The 2⁺ sectors of a biexciton of mass ratio 1.5

Two holes (1, 2) of charge +1 and mass 1.5 and two electrons (3, 4) of charge −1 and mass 1 move in continuous three-dimensional space, with H = Σ pᵢ²/2mᵢ + Σᵢ<ⱼ qᵢqⱼ/rᵢⱼ, ħ = 1 and zero total momentum. The orbital function has L = 2 and even parity. A sector is named by its signs under exchange of the holes and of the electrons, +1 for a spin singlet and −1 for a triplet. Where does each sector's continuum start, and can levels be proved to lie below it?

Bounds are rounded outwards (lower ones down, upper ones up).

A trial energy proves binding if it's below the lowest breakup that the sector's symmetry allows. An exciton has the reduced mass 3/5, levels at (−3/10)/n², and ⟨r⟩ = 2.50 in 1s. Two 1s excitons need a relative angular momentum ℓ = 2. Exchanging both the holes and the electrons swaps them, so the product of the signs must be (−1)^ℓ = +1. Excitons in different states can be combined with any signs. A verified local energy (Barta) puts the trion with two holes above −0.3175 and that with two electrons above −0.3156, which is higher than any threshold below.

The trial functions are sums of 1, 4, 12, 35, 100 and 300 correlated Gaussians times a traceless symmetric product of two vectors, projected on each sector, optimized under a growing cap on their widths and evaluated in ball arithmetic. A last basis of 450 is optimized for four levels. Mean distances are uncertified.

Sector (+1, +1): the signs' product is +1, and the threshold is 1s + 1s, at (−3/10)(1 + 1) = −3/5 ≈ −0.60000.
Upper bounds: −0.53043, −0.58874, −0.59613, −0.59894, −0.59920, −0.59990 (62 s).
Four Ritz values: −0.59995, −0.59988, −0.59976, −0.59958.
The best, −0.59995, isn't below the threshold, which neither proves nor excludes binding.

Sector (+1, −1): the signs' product is −1, and the threshold is 1s + 2s, at (−3/10)(1 + 1/4) = −3/8 ≈ −0.37500.
Upper bounds: −0.32818, −0.37270, −0.37431, −0.37483, −0.37485, −0.37498 (38 s).
Four Ritz values: −0.37498, −0.37498, −0.37497, −0.37494.
The best, −0.37498, isn't below the threshold, which neither proves nor excludes binding.

Sector (−1, +1): the signs' product is −1, and the threshold is 1s + 2s, at (−3/10)(1 + 1/4) = −3/8 ≈ −0.37500.
Upper bounds: −0.32818, −0.37270, −0.37434, −0.37482, −0.37489, −0.37498 (62 s).
Four Ritz values: −0.37499, −0.37498, −0.37497, −0.37494.
The best, −0.37499, isn't below the threshold, which neither proves nor excludes binding.

Sector (−1, −1): the signs' product is +1, and the threshold is 1s + 1s, at (−3/10)(1 + 1) = −3/5 ≈ −0.60000.
Upper bounds: −0.53041, −0.58882, −0.59617, −0.59894, −0.59981, −0.59989 (34 s).
Four Ritz values: −0.59994, −0.59986, −0.59973, −0.59951.
The best, −0.59994, isn't below the threshold, which neither proves nor excludes binding.